A rational local energy for an oscillator with a non-polynomial term in three dimensions

(a) A particle in three dimensions has H = −∇² + V with V = 4r² + 10/(1 + r²) (ħ²/2m = 1). E₀ is its lowest energy with angular momentum ℓ = 2. Bound E₀ by Barta's inequality, with a polynomial factor in the positive function, and by a trial state.
(b) As in (a), with V = 9r² + 10/(1 + r²).

Bounds are rounded outwards (lower ones down, upper ones up). Gaps and percentages come from the rounded numbers as printed.

(a) Writing ψ = r²Yf(r), with Y a spherical harmonic, makes f a radial function in 7 dimensions, with ∇²f = f″ + 6f′/r and weight r⁶. Put y = 1/(1 + r²) ∈ (0, 1], so that y′ = −2ry², r² = 1/y − 1 and V = 4/y − 4 + 10y.

If f > 0 and U = Hf/f, the energy of any gf is ∫f²(g′² + Ug²) with the same weight, so E₀ ≥ inf U.

Take f = φ = y². Then
  f′/φ = −4ry
  ∇²f/φ = −4y − 24y²
  U = 4/y − 4 + 14y + 24y²
  y(U − 61/4) = 4 − 77y/4 + 14y² + 24y³ = 24y(y − 3/8)² + 32(y − 181/512)² + 7/8192 ≥ 0
so E₀ ≥ 61/4 = 15.25.

Take f = (1 − 2y + 7y²/6)φ with φ = y³. It is positive, as 1 − 2y + 7y²/6 = (y − 1)² + y²/6. Then
  f′/φ = r(−6y + 16y² − 35y³/3)
  ∇²f/φ = 6y − 96y² + 655y³/3 − 140y⁴
  U = (4/y − 12 + 50y/3 + 214y²/3 − 620y³/3 + 140y⁴)/(1 − 2y + 7y²/6)
  y(6 − 12y + 7y²)(U − 538/33) = 24 − 1868y/11 + 3252y²/11 + 10358y³/33 − 1240y⁴ + 840y⁵ = (y − 1/3)²[(y − 2/3)²(440 + 840y) + (184/9 − 214y/11)] + 14y/297 ≥ 0
so E₀ ≥ 538/33 > 16.30.

Upper bound. The mean energy of any trial state is at least E₀. The state f = y^a has ⟨yⁿ⁺¹⟩/⟨yⁿ⟩ = (4a + 2n − 7)/(2(2a + n)), and kinetic energy 7a(4a − 7)/(2(2a + 1)). So ⟨H⟩ = 7a(4a − 7)/(2(2a + 1)) + 8(2a − 1)/(4a − 9) − 4 + 5(4a − 7)/(2a), which has a minimum near a = 3.18, and a = 3 gives E₀ ≤ 15/2 + 40/3 − 4 + 25/6 = 21.

A more flexible state does better. Take f = (1 − y)φ with φ = y⁴, so that f′/φ = r(10y² − 8y). Averaging over the normalized φ², ⟨yⁿ⁺¹⟩/⟨yⁿ⟩ = (2n + 9)/(2(n + 8)), so ⟨1/y⟩ = 2, ⟨y⟩ = 9/16, ⟨y²⟩ = 11/32, ⟨y³⟩ = 143/640 and ⟨y⁴⟩ = 39/256. Then
  norm = ⟨1 − 2y + y²⟩ = 1 − 9/8 + 11/32 = 7/32
  kinetic = ⟨64y − 224y² + 260y³ − 100y⁴⟩ = 36 − 77 + 1859/32 − 975/64 = 119/64
  potential = ⟨4/y − 12 + 22y − 24y² + 10y³⟩ = 8 − 12 + 99/8 − 33/4 + 143/64 = 151/64
and E₀ ≤ (119/64 + 151/64)/(7/32) = 135/7 < 19.29.

So 16.30 ≤ E₀ ≤ 19.29, a gap of 33% of the height above the bottom of the well (9.20). Numerically (uncertified) E₀ ≈ 17.852. On the same scale the lower bounds 15.25 and 16.30 miss it by 28% and 17%, and the upper bounds 21.00 and 19.29 by 34% and 16%.

(b) Put y = 1/(1 + r²) ∈ (0, 1], so that y′ = −2ry², r² = 1/y − 1 and V = 9/y − 9 + 10y.

Take f = φ = y³. Then
  f′/φ = −6ry
  ∇²f/φ = 6y − 48y²
  U = 9/y − 9 + 4y + 48y²
  y(U − 45/2) = 9 − 63y/2 + 4y² + 48y³ = (y − 9/20)²(31/10 + 48y) + (441/10)(y − 61/140)² ≥ 0
so E₀ ≥ 45/2 = 22.5.

Take f = (1 − 19y/10 + y²)φ with φ = y⁴. It is positive, as 1 − 19y/10 + y² = (y − 19/20)² + 39/400. Then
  f′/φ = r(−8y + 19y² − 12y³)
  ∇²f/φ = 24y − 175y² + 312y³ − 168y⁴
  U = (9/y − 261/10 + 121y/10 + 147y² − 302y³ + 168y⁴)/(1 − 19y/10 + y²)
  y(10 − 19y + 10y²)(U − 97/4) = 90 − 1007y/2 + 2327y²/4 + 2455y³/2 − 3020y⁴ + 1680y⁵ = (y − 5/12)²[(y − 3/4)²(900 + 1680y) + (209/18 − 55y/6)] + (485/5184 − 13y/288) ≥ 0
so E₀ ≥ 97/4 = 24.25.

Upper bound. The state f = y^a has ⟨yⁿ⁺¹⟩/⟨yⁿ⟩ = (4a + 2n − 7)/(2(2a + n)), and kinetic energy 7a(4a − 7)/(2(2a + 1)). So ⟨H⟩ = 7a(4a − 7)/(2(2a + 1)) + 18(2a − 1)/(4a − 9) − 9 + 5(4a − 7)/(2a), which has a minimum near a = 3.67, and a = 4 gives E₀ ≤ 14 + 18 − 9 + 45/8 = 229/8 < 28.63.

A more flexible state does better. Take f = (1 − y)φ with φ = y^(19/4), so that f′/φ = r(23y²/2 − 19y/2). Averaging over the normalized φ², ⟨yⁿ⁺¹⟩/⟨yⁿ⟩ = 2(n + 6)/(2n + 19), so ⟨1/y⟩ = 17/10, ⟨y⟩ = 12/19, ⟨y²⟩ = 8/19, ⟨y³⟩ = 128/437 and ⟨y⁴⟩ = 2304/10925. Then
  norm = ⟨1 − 2y + y²⟩ = 1 − 24/19 + 8/19 = 3/19
  kinetic = ⟨361y/4 − 1235y²/4 + 1403y³/4 − 529y⁴/4⟩ = 57 − 130 + 1952/19 − 13248/475 = 877/475
  potential = ⟨9/y − 27 + 37y − 29y² + 10y³⟩ = 153/10 − 27 + 444/19 − 232/19 + 1280/437 = 549/230
and E₀ ≤ (877/475 + 549/230)/(3/19) = 92497/3450 < 26.82.

So 24.25 ≤ E₀ ≤ 26.82, a gap of 16% of the height above the bottom of the well (15.9). Numerically (uncertified) E₀ ≈ 25.835. On the same scale the lower bounds 22.50 and 24.25 miss it by 21% and 10%, and the upper bounds 28.63 and 26.82 by 18% and 6.2%.